Bounds from closed walks for the attractive Hubbard model on the diamond lattice at n = 1

Spin-½ electrons move on an infinite three-dimensional lattice with sites A and B in each cell. Each cell's bonds, with the far end's cell offset in brackets, are A–B, B–A(1,0,0), B–A(0,1,0), B–A(0,0,1). Each site has four bonds.

  H = −Σ_bonds t T_ij + Σ_sites U d_i,

with T_ij = Σ_σ (c†_iσ c_jσ + h.c.), n_i = n_i↑ + n_i↓ and d_i = n_i↑ n_i↓. Here t = 1 and U = −3. There is n = 1 electron per site, and e is the ground-state energy per site. What do closed walks prove about e and ⟨d⟩?

Bounds are rounded outwards (lower ones down, upper ones up). Gaps come from the printed bounds.

The Langer–Mattis bound. The lattice is bipartite, with A on one side and B on the other, so averaging over particle–hole conjugation makes every ⟨n_iσ⟩ = ½. Then b_iσ = (2n_i,−σ − 1)c_iσ has {b, b†} = 1 and ⟨{c, b†}⟩ = 0, so c and b obey Pauli's principle as two orbitals would. Since d = (c†b + b†c)/4 + n_σ/2, H is quadratic in them apart from U/4 per site, and a level ε of the hopping matrix gives the block [[ε, −0.375], [−0.375, 0]] for each spin. Filling the negative levels gives
  e ≥ −0.75 − avg √(ε² + 0.5625),
where avg is the mean over that matrix's spectrum. The Fermi sea in a staggered potential ±Δ, averaged over its sign, has ⟨d_i⟩ = ¼ + m_i², m_i being its staggered shift of ⟨n_i↑⟩. With |U|m² ≥ 2Δm − Δ²/|U|,
  e ≤ −0.75 + Δ²/3 − avg √(ε² + Δ²).

At wave vector k the levels solve ε² − 4 − 2 cos k₁ − 2 cos k₂ − 2 cos k₃ − 2 cos(k₁ − k₃) − 2 cos(k₁ − k₂) − 2 cos(k₂ − k₃) = 0. Let w count the walks of j steps to each site. Then Σw², averaged over the start, is M_2j = avg ε^2j.
  From A (and likewise B), by j:
    1: 1 on B(−1,0,0), B(0,−1,0), B(0,0,−1), B. Σw² = 4.
    2: 4 on A; 1 on A(−1,0,0), A(−1,0,1), A(−1,1,0), A(0,−1,0), A(0,−1,1), A(0,0,−1), A(0,0,1), A(0,1,−1), A(0,1,0), A(1,−1,0), A(1,0,−1), A(1,0,0). Σw² = 28.
    3: 7 on 4 sites; 2 on 12 sites; 1 on 12 sites. Σw² = 256.
    4: 28 on A; 12 on 12 sites; 4 on 6 sites; 2 on 24 sites; 1 on 12 sites. Σw² = 2716.
    5: 64 on 4 sites; 30 on 12 sites; 17 on 12 sites; 6 on 16 sites; 3 on 24 sites; 2 on 12 sites; 1 on 12 sites. Σw² = 31504.
    6: 256 on A; 141 on 12 sites; 72 on 6 sites; 42 on 24 sites; 24 on 12 sites; 9 on 24 sites; 6 on 8 sites; 3 on 48 sites; 1 on 12 sites. Σw² = 387136.
So M_2 = 4, M_4 = 28, M_6 = 256, M_8 = 2716, M_10 = 31504 and M_12 = 387136.

In x = ε², the square root has negative even derivatives and positive odd ones. So Gauss's quadrature overestimates its mean, and Radau's, with an extra node at x = 0, underestimates it.
  One Gauss node, at M_2: e ≥ −0.75 − √(4 + 0.5625) ≥ −2.8861.
  One Radau node, at M_4/M_2 = 7 with weight M_2²/M_4 = 4/7, and Δ = 0.9: −0.75 + 0.27 − (3/7) × 0.9 − (4/7)√(7 + 0.81) gives e ≤ −2.4626.
More nodes are zeros of the orthogonal polynomials P_(j+1) = εP_j − a_j P_(j−1), with a_j = 4, 3, 5, 3.4, 371/85, 23635/6307. Each sum is of weight × square root, and its bound is certified from unrounded values.
  Gauss, to M_6: x² − 12x + 20 = 0 at 2.00000 and 10.00000; 0.75000 × 1.60078 + 0.25000 × 3.25000 ≈ 2.01309, so e ≥ −2.7631.
  Radau, to M_8, Δ = 0.72: 5x² − 77x + 219 = 0 at 3.76427 and 11.63573; 0.23288 × 0.72000 + 0.62581 × 2.06946 + 0.14131 × 3.48628 ≈ 1.95541, so e ≤ −2.5326.
  Gauss, to M_10: 17x³ − 336x² + 1635x − 1484 = 0 at 1.17411, 5.82348 and 12.76711; 0.51923 × 1.31780 + 0.39571 × 2.52705 + 0.08506 × 3.65097 ≈ 1.99477, so e ≥ −2.7448.
  Radau, to M_12, Δ = 0.63: 371x³ − 8723x² + 57092x − 93281 = 0 at 2.46478, 7.56767 and 13.47969; 0.15203 × 0.63000 + 0.53929 × 1.69165 + 0.25206 × 2.82216 + 0.05662 × 3.72513 ≈ 1.93034, so e ≤ −2.5480.
Walks of 16 steps give −2.7402 ≤ e ≤ −2.5532, and of 24 steps give −2.7385 ≤ e ≤ −2.5561, and of 32 steps give −2.7383 ≤ e ≤ −2.5566, in 0.1 s. By Radau's rule the lower formula is at most −2.7381.

Anderson's bound instead spreads one cell of H − μN over equivalent terms of an operator h on the sites A000 B000 A001 B001 A010 A100, numbered from 1, and takes its lowest level over all particle numbers. Sites are named by position, so B100 is site B of cell (1,0,0). The best weights, at μ = −1.5, round to
  h = −3(T_12 + T_25 + T_26)/3 − T_23 − 6 d_2 + 3 n_2.
With 0, 1, 2, … electrons the lowest levels are about 0.00, −1.00, −2.772, −2.772, −2.772, −2.772, −2.772, −2.772, −2.772, −2.772, −2.772, −1.00, 0.00. The proved minimum gives e ≥ [−2.7721 − 1.5 × 2]/2 ≥ −2.8861.
Below, U varies, and the best bounds' gap is relative to U/2 minus the upper bound.
U | Langer–Mattis | cluster | upper bound | gap
−0.75 | −2.0023 | −2.1963 | −1.9804 | 1.4%
−1.5 | −2.2281 | −2.4099 | −2.1688 | 4.2%
−3 | −2.7383 | −2.8861 | −2.5566 | 17%
−6 | −3.9139 | −3.9966 | −3.6200 | 47%
−12 | −6.5766 | −6.5554 | −6.3267 | 70%
The cluster is better at U = −12. At large |U| the two formulas tend to U/2 − 8/|U| and U/2 − 4/|U|.

Thus, at U = −3, −2.7383 ≤ e ≤ −2.5566. The lower bound comes from walks of 32 steps, by a separate certificate that is not shown. Since e is concave in U with slope ⟨d⟩, the chord to U = 0 gives ⟨d⟩ ≥ (−1.8014 + 2.5566)/3 ≥ 0.251, and that to U = −12 gives ⟨d⟩ ≤ (−2.5566 + 6.5554)/9 ≤ 0.445. The bound −1.8014 at U = 0 is from the same Gauss rule. Uncertified, the 32-step lower bound's slope is 0.361.